The best shape of cluster for the Hubbard model on the square-hexagon-dodecagon lattice at n = 1

Spin-½ electrons move on an infinite two-dimensional lattice with sites A, B, C, D, E, F, G, L, M, O, Q and R in each cell. Each cell's bonds, with the far end's cell offset in brackets, are of three types:
  α: A–B, C–D, E–F, G–L, M–O, Q–R
  β: A–R, B–C, D–E, F–G, L–M, O–Q
  γ: A–F(1,0), R–G(1,0), B–M(0,1), C–L(0,1), O–E(1,−1), Q–D(1,−1)
Each site has three bonds.

  H = −Σ_bonds t T_ij + Σ_sites (U/2) q_i²,

with T_ij = Σ_σ (c†_iσ c_jσ + h.c.) and q_i = n_i − 1. Here t = 1 and U = 6. There is n = 1 electron per site, and e is the ground-state energy per site.

Which of these clusters of six sites gives the highest lower bound on e? Sites are named by position, so B10 is site B of cell (1,0).
  (a) A00 B00 C00 D00 E00 F10
  (b) A00 B00 C00 D00 G01 L01
  (c) A00 B00 C00 L01 E10 F10
  (d) A00 B00 C00 R00 M01 F10
  (e) A00 B00 C00 M01 O01 F10
  (f) A00 B00 C00 R00 L01 M01
  (g) A00 B00 C00 D00 L01 M01
  (h) A00 B00 C00 L01 M01 F10
  (i) A00 B00 C00 L01 M01 O01

Bounds are rounded outwards (lower ones down, upper ones up). Gaps come from the printed numbers.

Averaging a ground state over the lattice's symmetries keeps its energy and gives equivalent terms equal means. All sites are equivalent. So if a cluster operator h has the same total coefficient, for each type of term, as one cell of H, then 12e = ⟨h⟩, which is at least the lowest level λ of h over all sectors of particle number and Sᶻ. Particle–hole symmetry makes a chemical potential unnecessary. A cluster's means refer to the lowest state of h, or to a mixture if there are several. A cell has six α bonds, six β bonds and six γ bonds, so with the sites numbered as listed, equal weights are:
cluster | bonds | shape | weight of a bond (α, β, γ) | of a site
(a) | α 12 34, β 23 45, γ 16 | path | 3, 3, 6 | 2
(b) | α 12 34 56, β 23, γ 36 | tree | 2, 6, 6 | 2
(c) | α 12 56, β 23, γ 16 34 | path | 3, 6, 3 | 2
(d) | α 12, β 14 23, γ 16 25 | tree | 6, 3, 3 | 2
(e) | α 12 45, β 23, γ 16 24 | tree | 3, 6, 3 | 2
(f) | α 12, β 14 23 56, γ 26 35 | 4-ring, two dangling sites | 6, 2, 3 | 2
(g) | α 12 34, β 23 56, γ 26 35 | 4-ring, two dangling sites | 3, 3, 3 | 2
(h) | α 12, β 23 45, γ 16 25 34 | 4-ring, two dangling sites | 6, 3, 2 | 2
(i) | α 12 56, β 23 45, γ 25 34 | 4-ring, two dangling sites | 3, 3, 3 | 2

Upper bounds come from trial states. Uncorrelated sites, filled at random so as to minimize just the on-site terms, have energy 0. A Hartree–Fock state (local spins up to 0.43, hardly any net spin) gives e ≤ −0.4661. Separate strips holding 17/18 of the bonds, in matrix-product states of bond dimension 120, give e ≤ −0.5038. A gap is the distance from a lower bound to −0.5038, relative to the energy 0.5038 gained over the uncorrelated sites.

N lists the particle numbers in one optimal mixture, with uncertified probabilities.
cluster | equal weights | optimized weights | gap | N | seconds
(a) | −1.1646 | −1.1064 | 120% | 5 (0.016), 6 (0.968), 7 (0.016) | 0.5
(b) | −1.0614 | −0.7538 | 50% | 5 (0.093), 6 (0.813), 7 (0.094) | 0.5
(c) | −1.0747 | −0.9205 | 83% | 5 (0.023), 6 (0.953), 7 (0.024) | 0.4
(d) | −0.9438 | −0.7237 | 44% | 6 | 0.2
(e) | −1.1451 | −0.7575 | 50% | 5 (0.115), 6 (0.771), 7 (0.114) | 0.5
(f) | −0.9787 | −0.7137 | 42% | 5 (0.06), 6 (0.88), 7 (0.06) | 0.6
(g) | −0.8275 | −0.6945 | 38% | 6 | 0.3
(h) | −0.9787 | −0.7137 | 42% | 5 (0.06), 6 (0.88), 7 (0.06) | 0.6
(i) | −0.8275 | −0.6945 | 38% | 6 | 0.3

Clusters (g) and (i) tie for best either way. Here a cluster with more bonds always gives the better optimized bound. Reweighting helps (e) most, by 0.3876.

The weights of (a) round to
  h = −4.22 T_12 − 1.78 T_34 − 5.89 T_23 − 0.11 T_45 − 6 T_16 + 14.82 q_1² + 10.14 q_2² + 7.89 q_3² + 0.41 q_4² − 0.09 q_5² + 2.83 q_6².
With 0, 1, 2, … electrons the lowest levels are about 36.00, 16.32, 1.16, −7.08, −12.85, −13.281, −13.276, −13.281, −12.85, −7.08, 1.16, 16.32, 36.00. The proved minimum gives e ≥ −13.2812/12 ≥ −1.1068. A separate certificate, not shown, has less rounded coefficients, and its own minimum over all particle numbers gives −1.1064.

For (g), h is the sum over rows of the coefficient times the average of the operators.
operators | equal share | mean at equal shares (uncertified) | optimized coefficient, rounded
T_ij on β bonds, total −6:
  T_23 | 1/2 | 0.53 | −5.25
  T_56 | 1/2 | 1.17 | −0.75
q_i², total 36:
  q_1², q_4² | 1/3 | 0.15 | 2.04
  q_2², q_3² | 1/3 | 0.22 | 30.5
  q_5², q_6² | 1/3 | 0.18 | 3.46
The terms that leave no choice add −6(T_12 + T_34)/2 − 6(T_26 + T_35)/2.
The levels are about 36.00, 14.58, −0.28, −3.37, −6.14, −7.44, −8.334, −7.44, −6.14, −3.37, −0.28, 14.58, 36.00. The proved minimum gives e ≥ −8.3336/12 ≥ −0.6945. Equal weights let ⟨T_56⟩ exceed ⟨T_23⟩ by 0.64, and the optimum brings both to about 0.69.

The gap 0.1907 of (g) splits among the terms of H by the difference of their uncertified means:
term | coefficient per site | mean in the bound | in the best trial state | part of the gap
T_ij on α bonds | −0.5 | 1.0607 | 0.5373 | 0.262
T_ij on β bonds | −0.5 | 0.6924 | 0.5678 | 0.062
T_ij on γ bonds | −0.5 | 0.7815 | 0.6564 | 0.063
q_i² | 3 | 0.1909 | 0.1256 | −0.196

Two shapes can share H, each adding its own λ. Pairing (g) with (i) gives −0.6936, and pairing it with (a), (b), (c), (d), (e), (f) or (h) gains nothing at this precision.

Result: −0.6936 ≤ e ≤ −0.5038, a gap of 38%. The lower bound comes from pairing (g) with (i), by a separate certificate that is not shown. The best mean-field energy found, −0.4661, is too high by 0.0377 to 0.2275.

With U tripled, the optimized bounds become (a) −0.4590, (b) −0.2531, (c) −0.3510, (d) −0.2412, (e) −0.2553, (f) −0.2486, (g) −0.2361, (h) −0.2486 and (i) −0.2361, so the lead is unchanged.